Anisotropic chiral two-photon Rabi model with a Stark term and a cross-Kerr term: which of two sectors lies lower

A doublet (σz = ±1, σ₊ = σ₋† = |↑⟩⟨↓|) couples to untruncated oscillators a and b. In units of a's quantum,
H = a†a + 1.25b†b + 0.1σz − 0.5σz a†a + 0.25a†a b†b + 0.4(a²σ₊ + a†²σ₋) + 0.2(b†²σ₊ + b²σ₋).
E₁ is the lowest energy among the states that H connects to |0,0,↓⟩ (no quanta in a, none in b), and E₂ the same for |0,0,↑⟩. Enclose E₂ − E₁.

Bounds are rounded outwards (lower ones down, upper ones up), and pivots are rounded down. Gaps come from the printed numbers.

First sector. a²σ₊ annihilates |0,0,↓⟩, and b†²σ₊ and a†²σ₋ alternately generate |0,0,↓⟩, |0,2,↑⟩, |2,2,↓⟩, |2,4,↑⟩, |4,4,↓⟩, …. In this chain d(n) = ⟨n|H|n⟩ and β(n) = ⟨n−1|H|n⟩², counting sites from 0.
|2j,2j,↓⟩: d(2j) = 2j + 1.25(2j) − 0.1 + 0.5(2j) + 0.25(2j)² = j² + 5.5j − 0.1, β(2j) = 0.16(2j)(2j−1).
|2j,2j+2,↑⟩: d(2j+1) = 2j + 1.25(2j+2) + 0.1 − 0.5(2j) + 0.25(2j)(2j+2) = j² + 4.5j + 2.6, β(2j+1) = 0.04(2j+2)(2j+1).
Thus d = −0.1, 2.6, 6.4, 8.1, 14.9, 15.6, 25.4, 25.1, … and β = 0, 0.08, 0.32, 0.48, 1.92, 1.2, 4.8, 2.24, ….

Second sector. b²σ₋ annihilates |0,0,↑⟩, and a†²σ₋ and b†²σ₊ alternately generate |0,0,↑⟩, |2,0,↓⟩, |2,2,↑⟩, |4,2,↓⟩, |4,4,↑⟩, ….
|2j,2j,↑⟩: d(2j) = 2j + 1.25(2j) + 0.1 − 0.5(2j) + 0.25(2j)² = j² + 3.5j + 0.1, β(2j) = 0.04(2j)(2j−1).
|2j+2,2j,↓⟩: d(2j+1) = (2j+2) + 1.25(2j) − 0.1 + 0.5(2j+2) + 0.25(2j+2)(2j) = j² + 6.5j + 2.9, β(2j+1) = 0.16(2j+2)(2j+1).
Thus d = 0.1, 2.9, 4.6, 10.4, 11.1, 19.9, 19.6, 31.4, … and β = 0, 0.32, 0.08, 1.92, 0.48, 4.8, 1.2, 8.96, ….

In the first sector, ψ = (10, −1) has Σψ² = 101 and Σdψ² = −10 + 2.6 = −7.4, and the links subtract 2(10√0.08) ≥ 5.65, so ⟨H⟩ ≤ (−7.4 − 5.65)/101 ≤ −0.129. For any weight q > 0, a link can lower the energy by at most qψ(n)² + (β/q)ψ(n−1)², by a completed square. So H ≥ diag R, with R(n) = d(n) − q(n) − β(n+1)/q(n+1) and q(0) = 0. In the second sector, q(2j) = 2(2j) and q(2j+1) = 2(2j+2) give
R(2j) = j² + 3.5j + 0.1 − 2(2j) − 0.08(2j+1) = j² − 0.66j + 0.02,
R(2j+1) = j² + 6.5j + 2.9 − 2(2j+2) − 0.02(2j+1) = j² + 2.46j − 1.12.
Beyond site 3, R(n) ≥ R(4) = 2.7 ≥ x = −0.012, so there the pivots of H − x, eliminated inwards by p(n) = d(n) − x − β(n+1)/p(n+1), are at least q(n). From q(4) = 8, rounding down:
p(3): 10.412 − 0.48/8 → 10.352
p(2): 4.612 − 1.92/10.352 → 4.426
p(1): 2.912 − 0.08/4.426 → 2.893
p(0): 0.112 − 0.32/2.893 → 0.001
All are positive, so E₂ ≥ −0.012 > −0.129 ≥ E₁.

Conversely, for E₂, ψ = (10, −2) has Σψ² = 104 and Σdψ² = 10 + 11.6 = 21.6, and the links subtract 2(20√0.32) ≥ 22.62, so ⟨H⟩ ≤ (21.6 − 22.62)/104 ≤ −0.009. For E₁, q(2j) = 3.2(2j) and q(2j+1) = 2(2j+2) give
R(2j) = j² + 5.5j − 0.1 − 3.2(2j) − 0.02(2j+1) = j² − 0.94j − 0.12,
R(2j+1) = j² + 4.5j + 2.6 − 2(2j+2) − 0.05(2j+1) = j² + 0.4j − 1.45.
Beyond site 3, R(n) ≥ R(4) = 2 ≥ x = −0.131, and from q(4) = 12.8:
p(3): 8.231 − 1.92/12.8 → 8.081
p(2): 6.531 − 0.48/8.081 → 6.471
p(1): 2.731 − 0.32/6.471 → 2.681
p(0): 0.031 − 0.08/2.681 → 0.001
Hence 0.117 ≤ E₂ − E₁ ≤ −0.009 + 0.131 = 0.122.

With more digits, and the two gaps' sum relative to the splitting of about 0.119:
last site kept | E₁ | E₂ | both gaps/splitting | decided | time
1 | [−0.12986, −0.12931] | [−0.01070, −0.00996] | 0.011 | yes | 6 ms
2 | [−0.1298465, −0.1298414] | [−0.010638, −0.010602] | 3.5e-4 | yes | 6 ms
3 | [−0.129846396, −0.129846303] | [−0.01062902, −0.01062885] | 2.2e-6 | yes | 6 ms
So 0.11921728 ≤ E₂ − E₁ ≤ 0.11921755 from the last row, against 0.2 without the coupling. The last row's upper states have ⟨a†a⟩ ≈ 1.69e-4, ⟨b†b⟩ ≈ 0.0222 and ⟨σz⟩ ≈ −0.978, against ⟨a†a⟩ ≈ 0.0740, ⟨b†b⟩ ≈ 3.06e-4 and ⟨σz⟩ ≈ 0.926 (uncertified).

With the couplings scaled by λ:
λ | E₂ − E₁
0.25 | [0.194, 0.195]
0.5 | [0.179, 0.180]
0.75 | [0.153, 0.154]
1 | [0.119, 0.120]
1.25 | [0.0768, 0.0769]
1.5 | [0.0276, 0.0277]
2 | [−0.0866, −0.0865]
Both levels are continuous in λ, so they cross between λ = 1.5 and 2.